Weighted clusters for a compass-type model on the bilayer square lattice, K = (−1, −1)

Spins 1/2 with Pauli matrices σ = (X, Y, Z) sit on the infinite bilayer square lattice. Its 2D cell has two sites (A1, A2), and A1(1,0) is A1 shifted by (1,0) cells. Each cell's five bonds form two symmetry classes:
class 1, K₁ = −1: x-bonds A1–A1(1,0), A2–A2(0,1); y-bonds A1–A1(0,1), A2–A2(1,0) (in a layer, making separate nets)
class 2, K₂ = −1: z-bond A1–A2 (rungs, making dimers)
H = Σ K σᵞᵢσᵞⱼ counts each bond once. Here γ is the bond's own axis. Bound the ground-state energy per site, e.

Bounds are rounded outwards (lower ones down, upper ones up), and a tiny safety margin can shift even round values. Gaps and percentages come from the printed numbers.

Let k₁, k₂ be the means of ⟨σᵞσᵞ⟩ over each class. Then e = −2k₁ − 0.5 k₂. A symmetry that permutes the bonds' axes permutes X, Y and Z with them, by a rotation that includes time reversal if the permutation is odd. A site's half of its bonds splits by axis into anticommuting sums, with norms (1, 1, 0.5) at A1. Their squares add, so e ≥ −√(1² + 1² + 0.5²) ≥ −1.5000.

Any state bounds e from above. These repeat a unit along the given cell vectors, perhaps with commuting or disjoint gates on top, so that interval arithmetic can evaluate them on the infinite lattice.
optimized unit | repeated by | e ≤
two unentangled spins | (1,0) (0,1) | −1 + 10⁻⁶
two spins with 5 commuting gates exp(−iθSᶻSᶻ), one a bond, in local axes | (1,0) (0,1) | −1.1763
one 16-site cluster | (3,−2) (1,2) | −1.1412
one 16-site cluster joined by four 4-site gates | (2,2) (2,−2) | −1.1860

For Anderson's cluster bound, spread one cell's total couplings, −4 for k₁ and −1 for k₂, over the matching terms in a cluster, to make an operator W. Averaged over its symmetry copies, ⟨W⟩ = 2e in the ground state, so e ≥ λ/2 for its lowest eigenvalue λ. The weights can be tuned, and other terms added with weights that cancel over equivalent places, since neither changes that average. These are six of 43 clusters tried with tuned weights, each the best trade-off of bound and simplicity in its size range, except IV, picked as a weaker contrast:
I, A1 with four of its five neighbours: A1, A1(−1,0), A1(0,1), A1(0,−1), A2
II, a class-1 bond with five of its eight neighbours: A1, A1(1,0), A1(0,1), A1(0,−1), A1(1,1), A1(1,−1), A2
III, a class-1 square with five of its twelve neighbours: A1, A1(1,0), A1(1,1), A1(0,1), A2(0,1), A2, A2(1,1), A1(−1,1), A1(0,2)
IV, a class-2 bond with its eight neighbours: A1, A2, A1(1,0), A1(−1,0), A1(0,1), A1(0,−1), A2(1,0), A2(−1,0), A2(0,1), A2(0,−1)
V, a class-1 square with seven of its twelve neighbours: A1, A1(1,0), A1(1,1), A1(0,1), A2(0,1), A2, A2(1,1), A1(−1,0), A1(1,2), A1(−1,1), A1(0,2)
VI, A1 with its five neighbours and eight further sites: A1, A2, A1(1,0), A1(−1,0), A1(0,1), A1(0,−1), A1(1,1), A1(1,−1), A1(−1,1), A1(−1,−1), A2(1,0), A2(−1,0), A2(0,1), A2(0,−1)

The table has certified lower bounds on e, with the number of free weights in brackets. The gap is from a row's best bound to the best trial state's energy, relative to that energy's magnitude, 1.1860.
cluster | sites | bonds by class | equal weights | tuned weights | added pair terms | added four-site terms | gap | seconds
I | 5 | 3+1 | −1.5724 | −1.5001 (1) | −1.5001 (9) | −1.5001 (19) | 26% | 0.1
II | 7 | 7+1 | −1.5634 | −1.4415 (3) | −1.4415 (22) | −1.3893 (143) | 17% | 1
III | 9 | 8+3 | −1.4156 | −1.3559 (4) | −1.3559 (38) | not run | 14% | 0.7
IV | 10 | 8+5 | −1.5384 | −1.4786 (1) | −1.4786 (4) | −1.4705 (9) | 24% | 1
V | 11 | 12+3 | −1.4134 | −1.3337 (6) | −1.3282 (63) | not run | 12% | 19
VI | 14 | 16+5 | −1.4017 | −1.3215 (3) | −1.3131 (31) | not run | 11% | 38
On VI, tuned weights close 37% of the gap from −1.4017 and added pair terms 3.9%. The 9 sites of III beat the 10 of IV by 0.1146.

Number the sites of VI from 1 to 14. Each row's terms share its weight evenly.
for | terms | equal weight | mean in a ground state of that W | tuned weight
k₁ | 1–3, 1–4, 1–5, 1–6 | −1 | 0.511 | −2.71
k₁ | 2–11, 2–12, 2–13, 2–14 | −1 | 0.665 | −0.03
k₁ | 3–7, 3–8, 4–9, 4–10, 5–7, 5–9, 6–8, 6–10 | −2 | 0.663 | −1.26
k₂ | 1–2 | −0.2 | 0.191 | −0.47
k₂ | 3–11, 4–12, 5–13, 6–14 | −0.8 | 0.328 | −0.53
Equal weights let k₁ be 0.511 on 1–3 but 0.665 on the equivalent 2–11. Tuning gives these two terms the weights −0.68 and −0.0075, and both means become 0.583 in a mixture of the tuned W's lowest states. With these rounded weights, interval Cholesky factorization proves W ≥ −2.6430, so e ≥ −1.3215.

That optimum still tells apart operators that the lattice makes equivalent. Added terms equalize the set below, the best of up to four tried, using two of the 28 further free weights.
added terms | mean beforehand | weight
X₃X₄, Y₅Y₆ | 0.573 | −0.48
X₇X₉, X₈X₁₀, Y₇Y₈, Y₉Y₁₀ | 0.616 | 0.38
X₁₃X₁₄, Y₁₁Y₁₂ | 0.862 | 0.1
The five earlier weights are now −1.8, −0.51, −1.69, −0.35, −0.65. With this rounding, W ≥ −2.6273, so e ≥ −1.3137, a gain of 0.0078. The table's −1.3131 comes from a separate certificate, with all 31 free weights tuned to seven decimals.

The best lower bound is the table's entry for VI with added pair terms, whose certificate isn't printed. So −1.3131 ≤ e ≤ −1.1860, which is 0.1860 to 0.3131 below the unentangled state's −1. Diagonalizing 16 sites with periods (2,2) (2,−2) gives an uncertified −1.2834.
uncertified mean | optimum of cluster VI | best trial state | difference × coefficient in e
k₁ | 0.5870 | 0.5334 | 0.1072
k₂ | 0.2780 | 0.2384 | 0.0198
The last column adds up to 0.1270, which differs from cluster VI's gap of 0.1271 owing to rounding.

Retuning cluster V, without added terms, at other values of K₂ gives these bounds, beside its uncertified means:
K₂ | e ≥ | k₁ | k₂
−1.75 | −1.4987 | 0.52 | 0.53
−1.5 | −1.4355 | 0.54 | 0.47
−1.25 | −1.3803 | 0.56 | 0.41
−0.75 | −1.2966 | 0.60 | 0.26
−0.5 | −1.2696 | 0.61 | 0.17
0 | −1.2469 | 0.62 | 0.0003
Used as a trial state at another K₂, the original ground state has energy e + (0.5 k₂)(K₂ + 1), which can't be below that row's bound. Since e ≤ −1.1860, K₂ = 0 gives k₂ ≥ (−1.2469 + 1.1860)/0.5 ≥ −0.122 and K₂ = −1.75 gives k₂ ≤ (−1.4987 + 1.1860)/(−0.375) ≤ 0.834.